The 3sσ level of PH¹⁵⁺ at R = 0.6 bohr

An electron in ℝ³ has H = −½Δ − 15/r_A − 1/r_B in atomic units, with A and B fixed 0.6 apart. In ξ = (r_A+r_B)/0.6 and η = (r_B−r_A)/0.6, 3sσ has axial angular momentum m = 0, 2 nodes in ξ and no node in η. We enclose the 3sσ eigenvalue E.

Bounds are rounded outwards (lower ones down, upper ones up). Gaps and percentages come from the printed numbers, unless stated otherwise.

At R = 0 the level is the 3s state of charge 16, at −128/9. At large R, 3sσ becomes A's n = 3 parabolic state with n₁ = 2, n₂ = 0, at −25/2.

With E = −(50/9)p², 2r_Ar_B(H−E) splits into
X = −∂(ξ²−1)∂ + p²(ξ²−1) − 9.6ξ on ξ > 1 and Y = −∂(1−η²)∂ + p²(1−η²) − 8.4η on |η| < 1.
Let α be X's third eigenvalue, and β Y's lowest. Both grow with p, and they cancel at the p of 3sσ. So any p and λ with α ≥ λ ≥ −β prove E ≥ −(50/9)p², and the reverse inequalities prove the reverse.

For a lower bound take p = 1.565 and λ = 4.2, and put ν = 9.6/2p = 960/313 and x = 3.13(ξ−1). Expand in Laguerre functions, f = e^(−x/2) Σ cₖLₖ(x). X is the diagonal 6.26(k+1/2) − ν(ν−1) − 9.6, plus D†D with D = x d/dx + x/2 − 647/313. D†D is a sum of squares that link neighbouring k. Dropping the squares that reach k ≥ 4 can only lower X − 4.2. It leaves a diagonal tail ≥ 8.03 and this form, exact in the proof and rounded here:
−17.01c₀² − 10.75c₁² − 4.490c₂² + 1.770c₃² + (2.067c₀ + c₁)² + (1.067c₁ + 2c₂)² + (0.06709c₂ + 3c₃)².
Gaussian elimination, here and below on the exact form, gives the pivots −12.7 (c₀), −8.28 (c₁), 0.0649 (c₂), 10.1 (c₃). Each negative one counts an eigenvalue under λ, and with 2 negative pivots, α ≥ 4.2.

On series Σ (2l+1)uₗPₗ(η) of Legendre polynomials, Y + 4.2 has the form Σ [(2l+1)(l²+l−4.2)uₗ² + 8.4(l+1)(uₗ−uₗ₊₁)² + 2.449225(l+1)(l+2)(uₗ−uₗ₊₂)²/(2l+3)]. Dropping the squares that reach l ≥ 4 leaves a tail ≥ 15.8 and this symmetric 4×4 band matrix:
l | diagonal | to l+1 | to l+2 | pivot
0 | 5.833 | −8.4 | −1.633 | 5.83
1 | 21.54 | −16.8 | −2.939 | 9.44
2 | 52.63 | −25.2 | – | 13.3
3 | 82.74 | – | – | 8.98
With no negative pivot, β ≥ −4.2 and E ≥ −(50/9)(1.565)² ≥ −13.61.

For an upper bound keep every square, but set the coefficients with k ≥ 4 or l ≥ 4 to zero, which can only raise α and β. At p = 1.54, λ = 3.9 and ν = 240/77, X − 3.9 gives
−17.02c₀² − 10.86c₁² − 4.698c₂² + 1.462c₃² + (2.117c₀ + c₁)² + (1.117c₁ + 2c₂)² + (0.1169c₂ + 3c₃)² + (−0.8831c₃)²,
with pivots −12.5 (c₀), −8.25 (c₁), −0.0798 (c₂), 12.8 (c₃), so α < 3.9. Y + 3.9 gives Σ [(2l+1)(l²+l−4.5)uₗ² + 8.4(l+1)(uₗ−uₗ₊₁)² + 2.3716(l+1)(l+2)(uₗ−uₗ₊₂)²/(2l+3)], which is about −8.9 at (u₀, u₁, u₂, u₃) = (11, 7, 3, 1). So β < −3.9 and E < −13.17.

Keeping N Laguerre and L Legendre terms, and tuning p, gives these bounds on E. The spreads are the distances between the two bounds on α, and on β, at the true p.
N | L | α spread | β spread | lower | upper | gap/(−E) | time
0 | 0 | – | – | −24.4 | none | – | 5 ms
4 | 2 | 0.0006 | 4 | −16.6 | −12.1 | 34% | 7 ms
4 | 4 | 0.0006 | 0.2 | −13.51 | −13.30 | 1.6% | 9 ms
4 | 6 | 0.0006 | 0.0009 | −13.3220 | −13.3206 | 0.011% | 10 ms
5 | 8 | 5×10⁻⁵ | 7×10⁻⁷ | −13.320983 | −13.320935 | 0.00036% | 8 ms
6 | 8 | 6×10⁻⁶ | 7×10⁻⁷ | −13.3209645 | −13.3209585 | 4.5×10⁻⁵% | 10 ms
8 | 10 | 1×10⁻⁷ | 1×10⁻¹⁰ | −13.32096138 | −13.32096125 | 9.8×10⁻⁷% | 9 ms
The first row, with no squares, solves 10p + 4.8/p − 23.04/p² = 18. With long cuts but one whole group of squares omitted, the bound is −17.7 without D†D (33% too low), −16.2 without 8.4(1−η) (22% too low) and −14.18 without p²(1−η²) (6.4% too low).

Uncertified, the eigenfunctions of X and Y for 3sσ have ⟨ξ⟩ = 2.290, ⟨ξ²⟩ = 6.722, ⟨η⟩ = 0.789 and ⟨η²⟩ = 0.663. So ⟨1/r_A⟩ = (10/3)(2.290 + 0.789)/(6.722 − 0.663) = 1.69, ⟨1/r_B⟩ = (10/3)(2.290 − 0.789)/(6.722 − 0.663) = 0.826. Their unrounded values give ⟨−½Δ⟩ = 12.9 and, by the virial theorem, dE/dR = 0.68.

Going through the united atom's n = 3 shell, cuts that reach a gap of 0.01% before rounding give:
level | ξ, η nodes | p | N | L | E
3sσ | 2, 0 | 1.5 | 4 | 6 | [−13.322, −13.320]
3pσ | 1, 1 | 1.6 | 3 | 7 | [−13.776, −13.774]
3pπ | 1, 0 | 1.6 | 4 | 6 | [−13.487, −13.486]
3dσ | 0, 2 | 1.6 | 3 | 8 | [−15.069, −15.068]
3dπ | 0, 1 | 1.6 | 3 | 7 | [−14.080, −14.079]
3dδ | 0, 0 | 1.6 | 2 | 6 | [−13.702, −13.700]
This proves 3dσ < 3dπ < 3pσ < 3dδ < 3pπ < 3sσ.